Rydberg blockade on a 7-site patch of the square lattice, at detuning Δ = 0

7 atoms sit on a square grid of spacing 1 (dots are empty):
  1  2  .
  3  4  5
  .  6  7
A radius of 1.2 blockades 8 pairs: 1–2, 1–3, 2–4, 3–4, 4–5, 4–6, 5–7, 6–7. No such pair may be doubly excited. In units of half the Rabi frequency, H = −Σ σˣᵢ − Δk on the allowed configurations, where k counts excited atoms and Δ = 0. Bound the lowest energy E₀.

Bounds, including those on Hψ/ψ, ⟨k⟩ and the cliques' levels, are rounded outwards (lower ones down, upper ones up). Widths come from the printed bounds.

Keeping the blockade only inside the cliques {1,2}, {3}, {4,6}, {5,7} enlarges the space, which can only lower the energy. Each clique is then a superatom whose drive grows as √size, with lowest level −√2 > −1.415 and −√1 = −1, so E₀ ≥ −3×1.415 − 1 = −5.245.

Off-diagonal elements are ≤ 0, so E₀ ≥ min Hψ/ψ for any ψ > 0 (Barta). The N(k) configurations with k excitations leave at most F(k) atoms free to be excited. Take ψ = 0.76ᵏ. Then Hψ/ψ (last column) is lowest for an excited set that leaves the most free:
k | N | such a set | its free atoms | F | −k/0.76 − 0.76F ≥
0 | 1 | {} | {1…7} | 7 | −5.32
1 | 7 | {1} | {4,5,6,7} | 4 | −4.36
2 | 13 | {2,3} | {5,6,7} | 3 | −4.92
3 | 7 | {2,3,5} | {6} | 1 | −4.71
4 | 1 | {2,3,5,6} | {} | 0 | −5.27
So this ψ gives E₀ ≥ −5.32. From above, ψ = 0.7ᵏ weights the rows by N×0.49ᵏ ≈ 1, 3.43, 3.12, 0.824, 0.0576. The unrounded weights give ⟨k⟩ ≥ 1.467, so E₀ ≤ −(2/0.7)⟨k⟩ ≤ −4.19.

Now let ψ be any function of k. Barta gives E₀ ≥ −4.75 if every ratio r(k) = ψ(k+1)/ψ(k) has F(k)r(k) ≤ 4.75 − k/r(k−1). Rounding each down:
  r(0) = 4.75/7 → 0.678
  r(1) = (4.75 − 1/0.678)/4 → 0.818
  r(2) = (4.75 − 2/0.818)/3 → 0.768
  r(3) = (4.75 − 3/0.768)/1 → 0.843
and finally 4.75 − 4/0.843 ≈ 0.0050 ≥ 0. This is a tridiagonal eigenproblem with squared off-diagonals (k+1)F(k) = 7, 8, 9, 4. Rayleigh's upper bound replaces F(k) by its mean (k+1)N(k+1)/N(k), giving 7, 2²×13/7 ≈ 7.43, 3²×7/13 ≈ 4.85, 4²×1/7 ≈ 2.29.

Or each excited atom brings its own factor:
atoms | neighbours | factor | true occupation ≈
1, 7 | 1: {2,3} | 0.6 | 0.09
2, 3, 5, 6 | 2: {1,4} | 0.8 | 0.36
4 | 4: {2,3,5,6} | 0.6 | 0.03
Of the 29 configurations, none is worse than the first of these three:
  none excited, all free: −3×0.6 − 4×0.8 ≥ −5.000
  {2,3,5,6} excited, none free: −4/0.8 ≥ −5.000
  {1,4,7} excited, none free: −3/0.6 ≥ −5.000
So E₀ ≥ −5.000, against −5.32 with one factor.

Barta's and Rayleigh's bounds, each optimized separately, with parameters counted after symmetry and widths relative to the 4.3368 that driving provably gains:
  ψ(k), from the two tridiagonal eigenvalues (4 parameters): [−4.7481, −4.2192], 12%
  a factor per excited atom (3 parameters): [−5.0000, −4.3191], 16%
  × a function of k (6 parameters): [−4.6437, −4.3260], 7.3%
  × a factor per free atom (9 parameters): [−4.3625, −4.3364], 0.60%
  × pair factors at distance 2 in the blockade graph (10 parameters): [−4.3621, −4.3365], 0.59%
  eigenvector (all 29 configurations): [−4.3369, −4.3368]

Eigenvectors also give E₀ ≥ −3.9534 at Δ = −0.25 and −4.7839 at 0.25. By concavity in Δ, the ground state's ⟨k⟩ lies between 4(4.3368 − 3.9534) = 1.5336 and 4(4.7839 − 4.3368) = 1.7884.